Random isotopes in a harmonic Kekulé honeycomb lattice: the zero-point energy

Atoms of mass 1 on the infinite Kekulé honeycomb lattice (disjoint hexagons, joined by link bonds) have one displacement x each. A site has 2 hexagon bonds and 1 link bond. A bond costs ½K(x_i − x_j)², with K = 4 (hexagon) and 1 (link). Independently, with probability 1/2, each atom has its mass multiplied by 1/2.
Bound the quantum ground-state energy per atom, e, with ħ = 1.

Bounds and ranges, including those in percent, are rounded outwards (lower ends down, upper ends up). Gaps and other percentages come from the printed bounds.

Let ξ = 1 or 2 be the factor on an atom's inverse mass, so that ξ_k = ⟨ξᵏ⟩ = 3/2, 5/2, 9/2, 17/2, 33/2. With D the force-constant matrix in mass-weighted coordinates, e = ½ tr √D per atom. This is 1.39235 to 1.39242 if every ξ = 1, and 1.96909 to 1.96918 if every ξ = 2. It is jointly concave in the ξ's and, as a trace norm, jointly convex in their square roots. By Jensen's inequality, the uniform crystal with ξ = 3/2 gives e ≤ 1.7054, and that with ξ = 1.457 ≤ ⟨√ξ⟩² gives e ≥ 1.6806. The latter is also the energy of two pure domains, up to rounding.

At most μ₀ = 1 mode per atom can have ω > 0. The moments μ_k = tr Dᵏ per atom are sums over closed walks on the atoms. Staying has the weight 9/m, and stepping along a bond −K/m. Using one atom j times brings a factor ξ_j:
μ₁ = 9ξ₁ = 27/2
μ₂ = 81ξ₂ + 33ξ₁² = 1107/4
μ₃ = 729ξ₃ + 891ξ₁ξ₂ = 26487/4
μ₄ = 6561ξ₄ + 10692ξ₁ξ₃ + 5859ξ₂² + 1152ξ₁²ξ₂ = 684153/4
μ₅ = 59049ξ₅ + 120285ξ₁ξ₄ + 143370ξ₂ξ₃ + 25920ξ₁²ξ₃ + 25920ξ₁ξ₂² = 18505179/4

Now 2e sums ω over the modes, and μ_k sums ω²ᵏ. By Hölder's inequality, e ≤ ½√(μ₀μ₁) ≤ 1.8372 and e ≥ ½√(μ₁³/μ₂) ≥ 1.4908. Polynomials that are nonnegative for ω ≥ 0 and have no odd power beyond ω, summed over the modes, do better:
(ω − 2)²(ω − 5)²(ω² + 14ω + 59) = ω⁶ − 68ω⁴ + 2211ω² − 6860ω + 5900 ≥ 0, so 13720e ≤ 5900μ₀ + 2211μ₁ − 68μ₂ + μ₃, or e ≤ 1.7166.
ω(ω − 3)²(ω − 5)²(79ω³ + 1264ω² + 7201ω + 15360) = 79ω⁸ − 5597ω⁶ + 145549ω⁴ − 2066175ω² + 3456000ω ≥ 0, so 6912000e ≥ 2066175μ₁ − 145549μ₂ + 5597μ₃ − 79μ₄, or e ≥ 1.6149.

Such polynomials with n double roots need the moments up to μ_2n, and the best roots are Gauss nodes. The moments are exact, from an expansion in the fluctuations of ξ with the listed number of terms.
n | μ_2n/μ_(2n−1) | terms | e ≥ | e ≤ | gap/upper bound | seconds from n − 1 to n
2 | 25.8 | 120 | 1.621 | 1.714 | 5.4% | 0.003
3 | 27.9 | 548 | 1.654 | 1.696 | 2.5% | 0.005
4 | 29.2 | 2308 | 1.6654 | 1.6885 | 1.4% | 0.01
5 | 30.0 | 9340 | 1.6724 | 1.6856 | 0.78% | 0.03
6 | 30.6 | 36812 | 1.6777 | 1.6847 | 0.42% | 0.1
8 | 31.4 | 546132 | 1.6806 | 1.6840 | 0.20% | 2
9 | 31.6 | 2079264 | 1.68109 | 1.68367 | 0.15% | 10
In all, 1.68109 ≤ e ≤ 1.68367.

The random mixture lies 0.01% to 0.18% above two pure domains, so zero-point motion strictly favours demixing. At other probabilities, with n = 8 or the domains for the lower bound:
probability | μ₁ | μ₂ | e ≥ | e ≤ | excess over domains
0.1 | 9.9 | 145.23 | 1.45002 (domains) | 1.45167 | at most 0.12%
0.25 | 11.25 | 193.3125 | 1.53653 (domains) | 1.53916 | at most 0.18%
0.75 | 15.75 | 364.3125 | 1.82490 (domains) | 1.82747 | at most 0.15%
0.9 | 17.1 | 418.83 | 1.91141 (domains) | 1.91293 | at most 0.080%